Casimir bounds for Fe₈ as a sulfide-bridged doubly bridged double cubane

Sites 1, 2, 7, 8 are Fe³⁺ (s = 5/2); sites 3, 4, 5, 6 are Fe²⁺ (s = 2). H = Σ J Sᵢ·Sⱼ over 14 bonds (model values, cm⁻¹):
J = 200 on 1–2, 7–8
J = 150 on 3–4, 5–6
J = 100 on 1–3, 1–4, 2–3, 2–4, 5–7, 5–8, 6–7, 6–8
J = 50 on 3–6, 4–5
Bound E₀, the lowest of its 810,000 energies, by splitting H into solvable pieces.

Bounds are rounded outwards (lower ones down, upper ones up). Gaps, the slack and its shares come from the printed numbers.

If H is a sum of pieces, E₀ is at least the sum of their lowest eigenvalues. S(A) sums the spins on the sites A, so S(A)² = Σ s(s+1) + 2Σ Sᵢ·Sⱼ. Two such spins of sizes a and b, coupled to c (written a ⊗ b → c), have S(A)·S(B) = [c(c+1) − a(a+1) − b(b+1)]/2. Images are under the 16 symmetries generated by (7 8), (3 4)(5 6), (1 2) and (1 7)(2 8)(3 5)(4 6).

Minimizing each bond, E₀ ≥ −2×200×(5/2)×(5/2 + 1) − 8×100×2×(5/2 + 1) − 2×150×2×(2 + 1) − 2×50×2×(2 + 1) = −11500. That would need S₃·S(1,2,4,6) = −2×7 − 2×6 = −26, below its minimum −20.

A star is a site with some of its neighbours. A linear program shares the couplings among stars:
  25 S₃·S(1,2,4,6) ≥ −25×2×(9 + 1) = −500; likewise S₄·S(1,2,3,5), S₅·S(4,6,7,8) and S₆·S(3,5,7,8)
  50 S₁·S(2,3) ≥ −50×(5/2)×(9/2 + 1) = −687.5 [8 images]
  25 S₃·S(1,4) ≥ −25×2×(9/2 + 1) = −275 [8 images]
Pairs in several pieces get their full J: 4×50 = 200 on 1–2; 50 + 2×25 = 100 on 1–3; 6×25 = 150 on 3–4; 2×25 = 50 on 3–6 (and pairs equivalent by symmetry). So E₀ ≥ −4×500 − 8×687.5 − 8×275 = −9700. No weights do better: ⟨Sᵢ·Sⱼ⟩ = −8.75 on 1–2, 7–8; −5 on 1–3, 1–4, 2–3, 2–4, 5–7, 5–8, 6–7, 6–8; −6 on 3–4, 5–6; −4 on 3–6, 4–5 obeys all such inequalities at this energy. But it makes S(1,2,3,4)² = 29.5 + 2×(−8.75 − 4×5 − 6) = −40, below its minimum 0.

Adding triangles and tetrahedra:
  50 S(1,2,3,4)² ≥ 0; likewise S(5,6,7,8)²
  25 S₃·S(4,6) ≥ −25×2×(4 + 1) = −250; likewise S₄·S(3,5), S₅·S(4,6) and S₆·S(3,5)
  100 S₁·S₂ ≥ −100×(5/2)×(5/2 + 1) = −875; likewise S₇·S₈
Pairs in several pieces get their full J: 2×100 = 200 on 1–2; 100 + 2×25 = 150 on 3–4; 2×25 = 50 on 3–6 (and pairs equivalent by symmetry). Subtract the squares' s(s+1) terms, 200×8.75 + 200×6 = 2950. So E₀ ≥ −4×250 − 2×875 − 2950 = −5700. Bicliques such as S(1,2)·S(3,4) gain nothing.

Any state's mean energy bounds E₀ from above. A collinear state with 2, 3, 5, 7 down frustrates 1–4, 2–3, 5–7, 6–8 and gives −2×1250 − 2×600 − 4×500 − 2×200 + 4×500 = −4100. In a coupled state Sᵢ acts as gᵢS(A) (projection theorem), with g = 1 at first. Joining A to B adds the energy K times the product S(A)·S(B), where K = Σ J gᵢgⱼ over the bonds between them:
  Align S(3,5) to 4: g = 1/2.
  Align S(4,6) to 4: g = 1/2.
  S₁ with S₂, 5/2 ⊗ 5/2 → 0: product (0 − 8.75 − 8.75)/2 = −8.75, K = 200, energy −1750.
  S₇ with S₈, 5/2 ⊗ 5/2 → 0: product (0 − 8.75 − 8.75)/2 = −8.75, K = 200, energy −1750.
  S(3,5) with S(4,6), 4 ⊗ 4 → 0: product (0 − 20 − 20)/2 = −20, K = 2×150×(1/2)×(1/2) + 2×50×(1/2)×(1/2) = 100, energy −2000.
So E₀ ≤ −2×1750 − 2000 = −5500, with S = 0.

method | certified E₀ | relative gap to −5569.3
14 bonds | ≥ −11500.0 | 106%
+ 60 stars | ≥ −9700.0 | 74%
+ 10 triangles and tetrahedra | ≥ −5700.0 | 2.3%
+ 7 bicliques | ≥ −5700.0 | 2.3%
+ mixtures of S(A)², S(B)², S(A)·S(B) (<0.1 s) | ≥ −5700.0 | 2.3%
SDP, ⟨O†O⟩ ≥ 0 for O linear in the spins (7 moments, <0.1 s) | ≥ −5900.1 | 5.9%
SDP, O quadratic (67 moments, <0.1 s) | ≥ −5574.8 | 0.099%
collinear | ≤ −4100.0 | 26%
coupled | ≤ −5500.0 | 1.2%
matrix-product state (5 multiplets kept, S = 0, 0.6 s) | ≤ −5569.3 | 0

Uncertified ⟨Sᵢ·Sⱼ⟩, averaged over images, in the matrix-product state (coupled state in brackets): −8.75 (−8.75) on 1–2, 0.00 (0.00) on 1–3, −5.55 (−5.00) on 3–4, −4.04 (−5.00) on 3–6. The last split's slack, −5569.3 + 5700 = 130.7, divides among its pieces by how far their means in that state (from unrounded correlations) exceed their minima:
piece | mean | minimum | share with images
50 S(1,2,3,4)² | 45 | 0 | 69%
25 S₃·S(4,6) | −239.8 | −250 | 31%
100 S₁·S₂ | −875 | −875 | 0%